Model of an ion on its third red and first blue sidebands with a Kerr term: which of two sectors lies lower

A doublet (σz = ±1, σ₊ = σ₋† = |↑⟩⟨↓|) couples to an untruncated oscillator a. In units of a's quantum,
H = a†a + 0.5σz + 0.05a†²a² + 0.2(a³σ₊ + a†³σ₋) + 0.8(a†σ₊ + aσ₋).
E₁ is the lowest energy among the states that H connects to |0,↓⟩ (no quanta), and E₂ the same for |0,↑⟩. Enclose E₂ − E₁.

Bounds, which may include a small safety margin, are rounded outwards (lower ones down, upper ones up), and pivots are rounded down. Gaps come from the printed numbers.

First sector. a³σ₊ annihilates |0,↓⟩, and a†σ₊ and a†³σ₋ alternately generate |0,↓⟩, |1,↑⟩, |4,↓⟩, |5,↑⟩, |8,↓⟩, …. In this chain d(n) = ⟨n|H|n⟩ and β(n) = ⟨n−1|H|n⟩², counting sites from 0.
|4j,↓⟩: d(2j) = 4j − 0.5 + 0.05(4j)(4j−1) = 0.8j² + 3.8j − 0.5, β(2j) = 0.04(4j)(4j−1)(4j−2).
|4j+1,↑⟩: d(2j+1) = (4j+1) + 0.5 + 0.05(4j+1)(4j) = 0.8j² + 4.2j + 1.5, β(2j+1) = 0.64(4j+1).
Thus d = −0.5, 1.5, 4.1, 6.5, 10.3, 13.1, 18.1, 21.3, … and β = 0, 0.64, 0.96, 3.2, 13.44, 5.76, 52.8, 8.32, ….

Second sector. aσ₋ annihilates |0,↑⟩, and a†³σ₋ and a†σ₊ alternately generate |0,↑⟩, |3,↓⟩, |4,↑⟩, |7,↓⟩, |8,↑⟩, ….
|4j,↑⟩: d(2j) = 4j + 0.5 + 0.05(4j)(4j−1) = 0.8j² + 3.8j + 0.5, β(2j) = 0.64(4j).
|4j+3,↓⟩: d(2j+1) = (4j+3) − 0.5 + 0.05(4j+3)(4j+2) = 0.8j² + 5j + 2.8, β(2j+1) = 0.04(4j+3)(4j+2)(4j+1).
Thus d = 0.5, 2.8, 5.1, 8.6, 11.3, 16, 19.1, 25, … and β = 0, 0.24, 2.56, 8.4, 5.12, 39.6, 7.68, 109.2, ….

In the first sector, ψ = (50, −19, 4, −1) has Σψ² = 2878 and Σdψ² = −1250 + 541.5 + 65.6 + 6.5 = −636.4, and the links subtract 2(950√0.64 + 76√0.96 + 4√3.2) ≥ 1683.2, so ⟨H⟩ ≤ (−636.4 − 1683.2)/2878 ≤ −0.805. For any weight q > 0, a link can lower the energy by at most qψ(n)² + (β/q)ψ(n−1)², by a completed square. So H ≥ diag R, with R(n) = d(n) − q(n) − β(n+1)/q(n+1) and q(0) = 0. In the second sector, q(2j) = 0.4(4j) and q(2j+1) = 0.05(4j+3)(4j+2) give
R(2j) = 0.8j² + 3.8j + 0.5 − 0.4(4j) − 0.8(4j+1) = 0.8j² − j − 0.3,
R(2j+1) = 0.8j² + 5j + 2.8 − 0.05(4j+3)(4j+2) − 1.6 = 4j + 0.9.
Beyond site 3, R(n) ≥ R(4) = 0.9 ≥ x = 0.358, so there the pivots of H − x, eliminated inwards by p(n) = d(n) − x − β(n+1)/p(n+1), are at least q(n). From q(4) = 3.2, rounding down:
p(3): 8.242 − 5.12/3.2 → 6.642
p(2): 4.742 − 8.4/6.642 → 3.477
p(1): 2.442 − 2.56/3.477 → 1.705
p(0): 0.142 − 0.24/1.705 → 0.001
All are positive, so E₂ ≥ 0.358 > −0.805 ≥ E₁.

Conversely, for E₂, ψ = (50, −14, 6, −2) has Σψ² = 2736 and Σdψ² = 1250 + 548.8 + 183.6 + 34.4 = 2016.8, and the links subtract 2(700√0.24 + 84√2.56 + 12√8.4) ≥ 1024.2, so ⟨H⟩ ≤ (2016.8 − 1024.2)/2736 ≤ 0.363. For E₁, q(2j) = 0.05(4j)(4j−1) and q(2j+1) = 0.4(4j+1) give
R(2j) = 0.8j² + 3.8j − 0.5 − 0.05(4j)(4j−1) − 1.6 = 4j − 2.1,
R(2j+1) = 0.8j² + 4.2j + 1.5 − 0.4(4j+1) − 0.8(4j+2) = 0.8j² − 0.6j − 0.5.
Beyond site 3, R(n) ≥ R(5) = 1.5 ≥ x = −0.814, and from q(4) = 2.8:
p(3): 7.314 − 13.44/2.8 → 2.514
p(2): 4.914 − 3.2/2.514 → 3.641
p(1): 2.314 − 0.96/3.641 → 2.05
p(0): 0.314 − 0.64/2.05 → 0.001
Hence 1.163 ≤ E₂ − E₁ ≤ 0.363 + 0.814 = 1.177.

With more digits, and the two gaps' sum relative to the splitting of about 1.17:
last site kept | E₁ | E₂ | both gaps/splitting | decided | time
1 | [−1.13, −0.78] | [−0.50, 0.41] | 1.1 | yes | 9 ms
2 | [−0.816, −0.803] | [−0.01, 0.38] | 0.34 | yes | 9 ms
3 | [−0.8125, −0.8060] | [0.3591, 0.3628] | 0.0087 | yes | 10 ms
4 | [−0.80671, −0.80658] | [0.3598, 0.3620] | 0.0020 | yes | 10 ms
5 | [−0.806653, −0.806613] | [0.361591, 0.361636] | 7.3e-5 | yes | 9 ms
So 1.168204 ≤ E₂ − E₁ ≤ 1.168289 from the last row, against 1 without the coupling. The last row's upper states have ⟨a†a⟩ ≈ 0.156 and ⟨σz⟩ ≈ −0.745, against ⟨a†a⟩ ≈ 0.290 and ⟨σz⟩ ≈ 0.851 (uncertified).

With the couplings scaled by λ:
λ | E₂ − E₁
0.25 | [1.01, 1.02]
0.5 | [1.05, 1.06]
0.75 | [1.10, 1.11]
1 | [1.16, 1.17]
1.25 | [1.18, 1.19]
1.5 | [0.948, 0.949]
2 | [−0.0000327, −0.0000326]
Both levels are continuous in λ, so they cross between λ = 1.5 and 2.